A lower bound on the ³P° energy of Zr³⁴⁺, starting from three moments of the distance between electrons

In Zr³⁴⁺, N = 6 electrons move around a fixed nucleus of charge Z = 40. In atomic units their nonrelativistic Hamiltonian is H = Σ h_i + Σ 1/r_ij, with h = −½∇² − Z/r and the second sum over the 15 pairs. We bound E, the lowest energy with total spin S = 1, orbital angular momentum L = 1 and odd parity, in the continuum and not just in a basis set. H conserves those and the z components of S and L, so we fix them all. States and levels of H always mean those of this sector. Working is shown rounded, but the final bounds have been verified in interval arithmetic from the exact integrals. Bounds on E are rounded outwards, and the windows between them come from the printed numbers. Some other working uses unrounded values, so its last digits may not match, and a number printed as zero may only be small.

Shells and pairs
The levels of h are −Z²/2n², which is −800 for the K shell (1s) and −200 for the L shell (2s and 2p). Call everything orthogonal to them external, or X. There h ≥ −Z²/18 = −88.9. The lowest occupation of the shells is K²L⁴, with a one-electron energy of −(3/2)Z² = −2400. Its only ³P° term comes from the configuration 1s² 2s 2p³.

The mean of any function of r₁₂ in a pair state is a combination of the direct and exchange radial integrals F^k and G^k of its k-th Legendre component. For Z = 1 these are:
integral | r₁₂ | 1/r₁₂ | 1/r₁₂²
F⁰(1s,1s) | 35/16 | 5/8 | 2/3
F⁰(1s,2s) | 1007/162 | 17/81 | 0.09007
G⁰(1s,2s) | −896/19683 | 16/729 | 512/10935
F⁰(1s,2p) | 2549/486 | 59/243 | 0.08833
G¹(1s,2p) | −896/2187 | 112/2187 | 256/3645
F⁰(2s,2s) | 2167/256 | 77/512 | 4/105
F⁰(2s,2p) | 2001/256 | 83/512 | 17/420
G¹(2s,2p) | −837/256 | 45/512 | 3/56
F⁰(2p,2p) | 1815/256 | 93/512 | 11/210
F²(2p,2p) | −165/256 | 45/512 | 2/21

They scale as 1/Z, Z and Z². Here are the pair states at Z = 40, with the mean number of pairs that the ³P° term has in each.
pair | number | integrals | ⟨r₁₂⟩ | ⟨1/r₁₂⟩ | ⟨1/r₁₂²⟩
1s² ¹S | 1 | F⁰ | 0.05469 | 25.00 | 1067
1s2s ¹S | 1/2 | F⁰ + G⁰ | 0.1543 | 9.273 | 219.0
1s2s ³S | 3/2 | F⁰ − G⁰ | 0.1565 | 7.517 | 69.19
1s2p ¹P° | 3/2 | F⁰ + (1/3)G¹ | 0.1277 | 10.39 | 178.8
1s2p ³P° | 9/2 | F⁰ − (1/3)G¹ | 0.1345 | 9.029 | 103.9
2s² ¹S | 0 | F⁰ | 0.2116 | 6.016 | 60.95
2s2p ¹P° | 1/2 | F⁰ + (1/3)G¹ | 0.1682 | 7.656 | 93.33
2s2p ³P° | 5/2 | F⁰ − (1/3)G¹ | 0.2227 | 5.312 | 36.19
2p² ¹S | 2/3 | F⁰ + (2/5)F² | 0.1708 | 8.672 | 144.8
2p² ³P | 3/2 | F⁰ − (1/5)F² | 0.1805 | 6.562 | 53.33
2p² ¹D | 5/6 | F⁰ + (1/25)F² | 0.1766 | 7.406 | 89.90
The pairs 2s² ¹S and 2p² ¹S have the same symmetry. The element between them, −G¹(2s,2p)/√3, is 0.04719 for r₁₂ and −2.030 for 1/r₁₂.

The upper bound
Summed over the pairs, the repulsion is 25.00 + (1/2)·9.273 + (3/2)·7.517 + (3/2)·10.39 + (9/2)·9.029 + (1/2)·7.656 + (5/2)·5.312 + (2/3)·8.672 + (3/2)·6.562 + (5/6)·7.406 = 136.0, so the hydrogenic state has the energy −2264.0. With Z − q in place of Z in its orbitals, it has −(3/2)(Z² − q²) + 3.401(Z − q). That is least at q = 1.13, and gives E ≤ −2265.8. Hydrogenic orbitals with the separate charges 39.6 for 1s, 38.4 for 2s and 37.3 for 2p, made orthogonal in order of n, give E ≤ −2267.2.

A first lower bound
Bazley's inequality says that 1/r₁₂ ≥ Π(Π r₁₂ Π)⁻¹Π for any projector Π on pair states. For each pair we may choose Π according to where the other electrons are, since that commutes with everything that acts on the pair. Take Π to project on the KK, KL or LL pair states, whichever makes the number of K electrons 2. The resulting Hamiltonian conserves the occupation of the shells. With two K electrons, each pair within the K and L shells keeps a repulsion of 1/⟨r₁₂⟩. The exception is 2s² ¹S with 2p² ¹S, whose 2 × 2 matrix has to be inverted. That gives them 5.036 and 6.239, with −1.391 between them. All other pairs keep nothing.

In K²L⁴ the repulsion kept is 18.29 + (1/2)·6.482 + (3/2)·6.388 + (3/2)·7.830 + (9/2)·7.433 + (1/2)·5.947 + (5/2)·4.491 + (2/3)·6.239 + (3/2)·5.541 + (5/6)·5.662 = 107.7, which gives an energy of −2292.3. In K²L³X, the K and L electrons must have spin 1/2 or 3/2. Of such terms, 1s² 2s² 2p with 1s² 2p³ ²P° keeps the least repulsion, 18.29 + 6.482 + 3·6.388 + (1/2)·7.830 + (3/2)·7.433 + 5.036 + (1/2)·5.947 + (3/2)·4.491 = 73.7 in 1s² 2s² 2p, likewise 80.7 in 1s² 2p³, and −1.1 between them. The lower eigenvalue of that matrix is 73.6. In the same way, each other occupation that occurs in the sector has a floor under its energy.
occupation | one-electron energy ≥ | lowest term | repulsion kept | floor
K²L³X | −2288.9 | 1s² 2s² 2p with 1s² 2p³ ²P° | 73.6 | −2215.3
K²L²X² | −2177.8 | 1s² 2s² with 1s² 2p² ¹S | 48.6 | −2129.1
KL⁵ | −1800.0 | – | 0 | −1800.0
KL⁴X | −1688.9 | – | 0 | −1688.9
KL³X² | −1577.8 | – | 0 | −1577.8
L⁶ | −1200.0 | – | 0 | −1200.0
L⁵X | −1088.9 | – | 0 | −1088.9
L⁴X² | −977.8 | – | 0 | −977.8
Of the remaining occupations that symmetry doesn't rule out, K²LX³ has the lowest floor, −2035.6.
Every floor is higher, so E ≥ −2292.4.

Spending the spare energy
The other occupations have energy to spare, and we can trade it for more repulsion in the lowest one. Write V = 1/r₁₂, W = Π(Π r₁₂ Π)⁻¹Π and Q = 1 − Π. Bazley's inequality loses Δ = ΠVΠ − W. For any operator Y, expanding (1 − r₁₂Y)†V(1 − r₁₂Y) ≥ 0 gives V ≥ Y + Y† − Y†r₁₂Y. With Y = (1 − τ)W + τVΠ, that is V ≥ ΠVΠ − (1 − τ)²Δ + τ(QVΠ + ΠVQ). The last term takes the pair out of Π, and we remove it by completing a square with any κ > 0:
V ≥ ΠVΠ − (1 − τ)²Δ − τ²σ²/κ − κQ, where σ² = ΠV²Π − (ΠVΠ)².
The best τ is Δκ/(Δκ + σ²), which recovers τΔ. In return, a pair that is outside Π now attracts with strength κ. We use this only where the other electrons' shells are those of K²L⁴ less a pair in Π, with its own κ and τ for KK, KL and LL pairs, and keep Bazley's inequality elsewhere.

For example, 1s2p ³P° has Δ = 9.029 − 1/0.1345 = 1.60 and σ² = 103.9 − 9.029² = 22.3. For small κ a class of pairs recovers about κΔ²/σ². Q can be divided as well. Let a pair with both electrons external pay κ′ in place of κ. If σ′² is the share of σ² that comes from such states, then σ²/κ becomes (σ² − σ′²)/κ + σ′²/κ′. Finding σ′² takes further exact integrals, beyond the three moments. Summed over the pairs:
pairs | Δ | σ² | σ′² | Δ²/σ²
KK | 6.71 | 442 | 307 | 0.10
KL | 14.1 | 292 | 108 | 0.68
LL | 7.52 | 126 | 77.4 | 0.45

Each other occupation pays for every pair whose removal leaves the same shells as removing a pair from K²L⁴. Its spare energy, the height of its floor above −2292.3, has to cover both that payment and the gain in the bound.
occupation | spare energy | payment
K²L³X | 77.0 | 2κ_KL + 3κ_LL
K²L²X² | 163.2 | κ′_LL
KL⁵ | 492.3 | 5κ_KK + 10κ_KL
KL⁴X | 603.4 | κ_KK + 4κ_KL
KL³X² | 714.5 | κ′_KL
L⁶ | 1092 | 15κ_KK
L⁵X | 1203 | 5κ_KK
L⁴X² | 1315 | κ′_KK

The occupation with the least to spare for each payment is K²L³X. A unit of its spare energy buys at first 0.68/2 = 0.34 from KL pairs or 0.45/3 = 0.15 from LL pairs, if κ′ = κ. It pays nothing for KK pairs, so only the other occupations limit κ_KK. We optimize the prices in several forms, to two digits, and note which occupation has the least left over.
form | κ_KK | κ_KL | κ_LL | κ′_KK | κ′_KL | κ′_LL | least left over | gain
all equal | 13 | 13 | 13 | 13 | 13 | 13 | K²L³X | 9.8
only KK pairs | 72 | 0 | 0 | 72 | 0 | 0 | L⁶ | 3.5
only KK and KL pairs | 30 | 33 | 0 | 30 | 33 | 0 | K²L³X | 10.8
only KK and LL pairs | 72 | 0 | 23 | 72 | 0 | 23 | K²L³X | 7.9
κ′ = κ in each class | 59 | 18 | 8.9 | 59 | 18 | 8.9 | K²L³X | 12.4
all free | 59 | 18 | 7.9 | 1200 | 690 | 140 | K²L³X | 17.0

The proof
KK pairs: σ²/κ is 135/59 + 307/1200 = 2.55, so take τ = 0.73 ≈ 6.71/(6.71 + 2.55). The loss is 0.27²·6.71 + 0.73²·2.55 = 1.85.
KL pairs: σ²/κ is 184/18 + 108/690 = 10.4, so take τ = 0.58 ≈ 14.1/(14.1 + 10.4). The loss is 0.42²·14.1 + 0.58²·10.4 = 5.98.
LL pairs: σ²/κ is 48.1/7.9 + 77.4/140 = 6.64, so take τ = 0.53 ≈ 7.52/(7.52 + 6.64). The loss is 0.47²·7.52 + 0.53²·6.64 = 3.53.
So K²L⁴ keeps a repulsion of 136.0 − 11.3 = 124.7, for an energy of −2275.3. After paying, the lowest other floors are −2215.3 − 2·18 − 3·7.9 = −2275.0 for K²L³X, −1800.0 − 5·59 − 10·18 = −2275.0 for KL⁵ and −2129.1 − 140 = −2269.1 for K²L²X².

Result
−2275.4 ≤ E ≤ −2267.2. The window of 8.2 is 6.0% of the hydrogenic state's repulsion, where Bazley's inequality alone left 25.2.